The order of the levels of a potential that changes its power

In the continuum in three dimensions, H = −∇² + V(r) (ħ = 1, mass ½), with V(r) = 30√(1 + r). A level's label starts with its number of radial nodes plus one. In what order do the lowest levels come, and how short a proof does each step have?

Bounds are rounded outwards (lower ones down, upper ones up), and each staircase's heights away from the curve that it bounds, sometimes with an extra margin. Gaps between levels come from the printed numbers.

At a fixed energy ε, the reduced radial function obeys w″ = Qw, with Q = ℓ(ℓ + 1)/r² + (V − ε). By Sturm's theorem its zeros count the sector's levels below ε, and raising Q can only remove zeros. So a staircase above Q can prove that one level is below ε, and a staircase below Q that the next is above. The table lists consecutive levels from a validated integration, with the running number of states, not counting spin. It then gives the uncertified kinetic energy, the gap to the next level, between the middles of their intervals and relative to the lower one's kinetic energy, a separating ε, and the fewest steps found for the two staircases, with at most 60 each and round radii.

level | E between | states | ⟨T⟩ | gap | ε | steps
1s | 42.815 and 42.816 | 1 | 3.90 | 130% | 45 | 5 + 2
1p | 47.882 and 47.883 | 4 | 5.31 | 60% | 49 | 12 + 6
2s | 51.087 and 51.088 | 5 | 6.14 | 16% | 51.6 | 26 + 16
1d | 52.055 and 52.056 | 10 | 6.44 | 41% | 53 | 12 + 7
2p | 54.684 and 54.685 | 13 | 7.08 | 14% | 55.2 | 36 + 12
1f | 55.678 and 55.679 | 20 | 7.38 | 22% | 56.5 | 12 + 18
3s | 57.306 and 57.307 | 21 | 7.73 | 8.3% | – | none found
2d | 57.950 and 57.951 | 26 | 7.93 | 12% | 58.6 | 26 + 18
1g | 58.918 and 58.919 | 35 | 8.21 | – | – | –

Three of these pairs of staircases are written out below. On a step of height ±k², let a be k times its length. Then y = w′/w becomes k(y + k tanh a)/(k + y tanh a) for +k², and k(y − k tan a)/(k + y tan a) for −k². w starts at zero, and the last step adds a zero if it's entered with y < −k. A wall is an infinitely high step, which starts w at zero or ends the count. Each row gives the radius where a step ends, its height (proved in interval arithmetic), a, the new y and the zeros so far. The proof itself uses unrounded a and y.

For 1p < 49, Q = 2/r² − 49 + 30√(1 + r), and a staircase above Q must give at least one zero:
r | height | a | y | zeros
0.16 | wall | – | ∞ | 0
0.295 | 61.44 | 1.058 | 9.986 | 0
0.42 | 8.13 | 0.3564 | 4.987 | 0
0.55 | −1.91 | 0.1797 | 2.861 | 0
0.93 | −5.01 | 0.8506 | 0.1263 | 0
1.1 | −3.87 | 0.3344 | −0.5452 | 0
1.25 | −2.71 | 0.2469 | −1.048 | 0
1.4 | −1.5 | 0.1837 | −1.516 | 0
1.6 | 0.16 | 0.08000 | −2.128 | 0
1.95 | 3.06 | 0.6122 | −3.491 | 0
2.95 | 10.86 | 3.295 | 3.625 | 1
∞ | wall | – | – | 1

For 2s > 49, Q = 30√(1 + r) − 49, and a staircase below Q must give at most one zero:
r | height | a | y | zeros
0.3 | −19.1 | 1.311 | 1.161 | 0
0.97 | −14.8 | 2.578 | 4.443 | 1
1.25 | −6.9 | 0.7355 | 0.8165 | 1
1.55 | −4.1 | 0.6075 | −0.4616 | 1
1.9 | −1.1 | 0.3671 | −1.041 | 1
∞ | 2 | – | k ≈ 1.414 | 1

For 1d < 53, Q = 6/r² − 53 + 30√(1 + r), and a staircase above Q must give at least one zero:
r | height | a | y | zeros
0.3 | wall | – | ∞ | 0
0.47 | 47.88 | 1.176 | 8.374 | 0
0.6 | 10.54 | 0.4220 | 4.767 | 0
0.73 | 1.62 | 0.1655 | 3.083 | 0
0.86 | −2.28 | 0.1963 | 1.979 | 0
1.3 | −3.95 | 0.8745 | −0.1818 | 0
1.5 | −2.89 | 0.3400 | −0.8140 | 0
1.7 | −1.62 | 0.2546 | −1.374 | 0
1.95 | 0.11 | 0.08292 | −2.048 | 0
2.3 | 2.64 | 0.5687 | −3.448 | 0
3.3 | 9.77 | 3.126 | 3.381 | 1
∞ | wall | – | – | 1

For 2p > 53, Q = 2/r² − 53 + 30√(1 + r), and a staircase below Q must give at most one zero:
r | height | a | y | zeros
0.3 | 3.42 | 0.5548 | 3.669 | 0
1.3 | −9.81 | 3.132 | 3.740 | 1
1.55 | −6.32 | 0.6285 | 0.9190 | 1
1.8 | −4.27 | 0.5166 | −0.2034 | 1
2.05 | −2.19 | 0.3700 | −0.8211 | 1
2.4 | −0.14 | 0.1310 | −1.224 | 1
∞ | 2.66 | – | k ≈ 1.631 | 1

For 1f < 56.5, Q = 12/r² − 56.5 + 30√(1 + r), and a staircase above Q must give at least one zero:
r | height | a | y | zeros
0.48 | wall | – | ∞ | 0
0.7 | 32.09 | 1.246 | 6.686 | 0
0.86 | 7.11 | 0.4266 | 3.862 | 0
1 | 0.64 | 0.1120 | 2.568 | 0
1.15 | −2.07 | 0.2158 | 1.619 | 0
1.6 | −3.43 | 0.8334 | −0.2139 | 0
1.8 | −2.59 | 0.3219 | −0.7854 | 0
2 | −1.53 | 0.2474 | −1.307 | 0
2.25 | −0.04 | 0.05000 | −1.958 | 0
2.6 | 2.2 | 0.5191 | −3.377 | 0
3.6 | 8.77 | 2.961 | 3.214 | 1
∞ | wall | – | – | 1

For 3s > 56.5, Q = 30√(1 + r) − 56.5, and a staircase below Q must give at most two zeros:
r | height | a | y | zeros
0.19 | −26.6 | 0.9799 | 3.460 | 0
0.34 | −23.8 | 0.7318 | −0.5631 | 0
0.73 | −21.8 | 1.821 | 12.03 | 1
0.87 | −17.1 | 0.5789 | 3.215 | 1
1 | −15.5 | 0.5118 | 0.6878 | 1
1.15 | −14.1 | 0.5632 | −1.509 | 1
1.6 | −12.6 | 1.597 | 7.771 | 2
1.75 | −8.2 | 0.4295 | 2.880 | 2
1.9 | −6.8 | 0.3912 | 1.240 | 2
2 | −5.5 | 0.2345 | 0.6032 | 2
2.1 | −4.6 | 0.2145 | 0.1282 | 2
2.2 | −3.7 | 0.1924 | −0.2433 | 2
2.35 | −2.9 | 0.2554 | −0.7147 | 2
2.5 | −1.6 | 0.1897 | −1.074 | 2
2.65 | −0.4 | 0.09487 | −1.353 | 2
2.85 | 0.8 | 0.1789 | −1.632 | 2
3.2 | 2.3 | 0.5308 | −1.875 | 2
∞ | 4.9 | – | k ≈ 2.214 | 2